Lower bounds from spin-reflection positivity for a 12-site piece of the triangular lattice in the attractive Hubbard model

The sites, with one orbital each, lie on a triangular grid:

   1
 2   3       4   5
   6   7   8   9
    10  11
      12

The 20 nearest-neighbour bonds are 1–2–3, 4–5, 6–7–8–9, 10–11–12, 1–3, 2–6, 3–6, 3–7, 4–8, 4–9, 5–9, 6–10, 7–10, 7–11, 8–11 and 10–12. The Hamiltonian is H = −t Σ hᵢⱼ + U Σ nᵢ↑nᵢ↓, where hᵢⱼ = Σσ (c†ᵢσ cⱼσ + h.c.) hops along a bond. Here t = −1 and U = −1, so energies are in units of |t|.

E(N) is the lowest energy of this finite lattice model with N electrons. We certify E(10) and its even neighbours.

Bounds are rounded outwards (lower ones down, upper ones up), unless marked ≈. Differences and percentages come from the printed numbers.

Every multiplet of 10 electrons has a state with five of each spin. Its amplitudes form a 792×792 matrix W, indexed by the up and down occupations a and b. H acts as L(W) = TW + WT + D∘W, where T is the one-body operator for five spinless fermions, ∘ multiplies entries and D(a, b) = −a·b. So D is minus a Gram matrix.

Replacing a Hermitian W by |W| can't raise that term and changes no other, so some lowest state has W₀ ⪰ 0 (Lieb). If W ≻ 0 and L(W) ⪰ eW, then E(10) tr(W₀W) = tr(W₀L(W)) ≥ e tr(W₀W). This matrix form of Barta's bound needs only 792×792 factorizations for 627,264 amplitudes. The one-electron levels are −2.136, −1.866, −1.765, −1 (three times), −0.568, 0.375, 0.523, 2.090, 2.626 and 3.720. W = 1 has L(W) = 2T − 5, so the lowest five give e ≈ 2×(−7.767) − 5 = −20.534. The best determinant found gives −17.92960 and a converged Lanczos vector −18.14378. Errors below are measured from the latter, as shares of the correlation energy between the two, 0.21418.

The matrix exp(−βT) is a number-projected BCS state, and multiplying its entries by exp(−gD), a Gutzwiller factor, keeps it positive. With tr W² = 1 and δ = 10⁻⁷ added to the diagonal, the largest e and the Rayleigh quotient bracket E(10) (a dash is below −100):

β | g = 0 | g = 0.05 | g = 0.1 | g = 0.2 | g = 0.3
0.3 | [−19.12, −13.9] | [−19.2, −13.7] | [−19.3, −13.4] | [−19.3, −12.9] | [−19.4, −12.3]
0.5 | [−18.73, −16.0] | [−18.77, −15.9] | [−18.81, −15.7] | [−18.90, −15.3] | [−18.99, −14.8]
0.7 | [−29, −16.9] | [−18.57, −16.9] | [−18.59, −16.8] | [−18.67, −16.5] | [−18.77, −16.1]
1.5 | [–, −17.87] | [−44, −17.91] | [−22.0, −17.92] | [−18.36, −17.85] | [−18.45, −17.68]
3 | [–, −17.96] | [−55, −18.03] | [−40, −18.077] | [−36, −18.083] | [−33, −17.98]
10 | [–, −17.93] | [–, −18.00] | [–, −18.054] | [–, −18.076] | [–, −17.99]

The best lower bound here, at β = 1.5 and g = 0.2, errs by 101%, and the best upper bound, at β = 3 and g = 0.2, by 28%. The latter state's own lower bound is worse than that of W = 1. Lanczos vectors grown from W = 1 needn't be positive, so δ is tuned for their lower bounds.

steps | least eigenvalue of W | δ | E(10) ≥ | error | E(10) ≤ | error
4 | −0.04 | 0.1 | −19.41 | 591% | −15.604 | >1000%
8 | −0.01 | 0.03 | −18.44 | 138% | −17.800 | 161%
12 | −0.006 | 0.1 | −18.56 | 194% | −18.086 | 27%
16 | −0.002 | 0.1 | −18.96 | 381% | −18.132 | 5.5%
24 | −5×10⁻⁴ | 0.01 | −18.55 | 190% | −18.1403 | 1.6%
32 | −2×10⁻⁴ | 0.001 | −18.30 | 73% | −18.14339 | 0.18%
48 | −5×10⁻⁵ | 0.001 | −18.187 | 20% | −18.14376 | 0.0093%

After 144 Lanczos steps, W's eigenvalues begin 0.667, 0.614, 0.343, 0.126 and 0.084. With δ = 10⁻⁷ it proves −18.14379 ≤ E(10) ≤ −18.14378, in 4.2 s. Other sectors go the same way.

N | size of W | free electrons | E(N) ≥ | E(N) ≤ | E(N) − E(N − 2)
4 | 66 | −8.004 | −8.6483 | −8.6482 | –
6 | 220 | −11.534 | −12.6280 | −12.6279 | [−3.9798, −3.9796]
8 | 495 | −13.534 | −15.3965 | −15.3964 | [−2.7686, −2.7684]
10 | 792 | −15.534 | −18.1438 | −18.1437 | [−2.7474, −2.7472]
12 | 924 | −17.534 | −20.8632 | −20.8631 | [−2.7195, −2.7193]
14 | 792 | −18.670 | −22.9862 | −22.9860 | [−2.1231, −2.1228]

So at N = 10 the next pair costs 0.0277 to 0.0281 more than the last, against 0.000 for free electrons.